Free energy of the three-species Widom–Rowlinson gas on the bilayer triangular lattice

The infinite bilayer triangular lattice has sites A and B in each cell (x,y). The bonds are A–A(1,0), A–A(0,1), A–A(1,−1), A–B, B–B(1,0), B–B(0,1), B–B(1,−1) and their translates, where a bare letter means cell 0. Each site is empty (0, with n = 0) or holds a particle a, b or c (n = 1). cᵢⱼ is 1 for two particles of different species and otherwise 0. The Boltzmann weight has a factor (1 − cᵢⱼ) for each bond and 2^nᵢ for each site. Z sums these weights on a box of N sites with free boundaries. Bound p = lim (ln Z)/N, which is −βf per site.

Bounds are rounded outwards (lower ones down, upper ones up). Gaps and percentages come from the printed numbers.

Give the states 0, a, b, c independent probabilities (1/3, 2/3, 0, 0) on every site, which breaks no exclusion. By Gibbs–Bogoliubov, p is at least any state's entropy plus its mean log weight, here 0.63651 + (2/3) ln 2, so p ≥ 1.0986.

Order the sites by y, then x, then letter, and write the weight as a product of one factor W per site, which depends on that site and on a few earlier ones, its shield. Summing over the last site turns its W into a number R(shield), and so on backwards, so each site multiplies Z by between min R and max R. Moving a positive factor from some sites in one W to their translates in another leaves p unchanged, and can make R more even. Each site is numbered 0, and its shield 1, 2, … is the first k of its list, but always includes those before the semicolon, with which it interacts.
A: A(−1,0), A(1,−1), A(0,−1); B(−1,0), A(2,−1), B(1,−1), B(0,−1), B(2,−1), A(3,−1), A(−2,0)
B: A, B(−1,0), B(1,−1), B(0,−1); B(2,−1), A(−1,0), A(2,−1), B(3,−1), B(−2,0), A(1,−1)
Shield states are listed up to permuting the species. States that break an exclusion within the shield cannot occur, and are left out.

With nothing moved, only the sites that interact with site 0 matter.
A: With the exclusion already obeyed on 1–3 and 2–3, W = (1 − c₀₁)(1 − c₀₂)(1 − c₀₃) · 2^n₀, so R(000) = 1 + 3×2 = 7, R(ab0) = 1, and otherwise R = 3.
B: With the exclusion already obeyed on 2–4 and 3–4, W = (1 − c₀₁)(1 − c₀₂)(1 − c₀₃)(1 − c₀₄) · 2^n₀, so R(0000) = 1 + 3×2 = 7, R(0ab0) = R(a00b) = R(a0b0) = R(a0bb) = R(aab0) = R(ab00) = R(ab0b) = R(aba0) = R(abb0) = R(abbb) = R(abc0) = 1, and otherwise R = 3.
Hence 1 × 1 ≤ e^(2p) ≤ 7 × 7, and 0.000 ≤ p ≤ 1.946.

At k = 3, move factors from 1 of A to 0 of A; 2 of B to 0 of B; 3 of B to 0 of B; 4 of B to 0 of B and 2,4 of B to 0,3 of B.
A: With the exclusion already obeyed on 1–3 and 2–3, W = (1 − c₀₁)(1 − c₀₂)(1 − c₀₃) · 2^n₁, so R(00a) = R(0a0) = R(0aa) = R(ab0) = 2, and otherwise R = 4.
B: With the exclusion already obeyed on 2–4 and 3–4, W = (1 − c₀₁)(1 − c₀₂)(1 − c₀₃)(1 − c₀₄) · 2^n₀ · (2/3)^(3n₀ − n₀n₃ − n₂ + n₂n₄ − n₃ − n₄). The 27 sums run from R(a00b) = 3/2 to R(00aa) = 9/4 + 2 = 17/4.
Hence 2 × 3/2 ≤ e^(2p) ≤ 4 × 17/4, and 0.549 ≤ p ≤ 1.417.

Next, arbitrary moved factors are optimized for each side separately, the lower one by a local search, which tries breaking the symmetry only up to k = 9. The upper bound is then the Markov entropy decomposition, which replaces the entropy per site by that of a site given its shield. Gaps are relative to Δ ≈ 1.10, the midpoint of the best bounds.
k | shield states | p ≥ | p ≤ | gap/Δ | time
3 | 36 | 1.098 | 1.211 | 10% | 0.2 s
4 | 48 | 1.098 | 1.205 | 9.7% | 0.2 s
5 | 118 | 1.098 | 1.142 | 4.0% | 0.4 s
6 | 266 | 1.098 | 1.137 | 3.5% | 0.7 s
7 | 566 | 1.098 | 1.118 | 1.8% | 2 s
8 | 1,428 | 1.098 | 1.109 | 1.0% | 6 s
9 | 3,986 | 1.0986 | 1.1083 | 0.88% | 25 s
10 | 8,198 | 1.0986 | 1.1037 | 0.46% | 24 s

Adding A(2,−1) for A and B(2,−1) for B at k = 5 divides the gap by 2.4, while adding B(−1,0) for A at k = 4 removes 5.3% of it. No lower bound in the table beats the product state's, so the result is 1.0986 ≤ p ≤ 1.1037. The table's best lower bound uses factors that break the symmetry as the product state does. The symmetric ones found give only 0.904. The Bethe approximation, 1.0992, is not excluded by the bounds. At k = 7, the upper bound is 1.946 with nothing moved, 1.387 with one-site factors, 1.183 with pairs, 1.135 with triples and 1.118 with four-site factors, as with all factors.

The local distribution that attains the k = 10 upper bound has, uncertified, ⟨nᵢ⟩ = 0.648, against 0.667 in the product state. With the weight 2^(nᵢ) changed to w^(nᵢ), the bounds on p are these.
w | product state ≥ | k = 7 ≥ | k = 7 ≤
5/4 | 0.810 | 0.810 | 0.856
3/2 | 0.916 | 0.916 | 0.950
5/3 | 0.980 | 0.980 | 1.009
2 | 1.098 | 1.098 | 1.118
5/2 | 1.252 | 1.252 | 1.265
3 | 1.386 | 1.3862 | 1.3935
5 | 1.791 | 1.7917 | 1.7934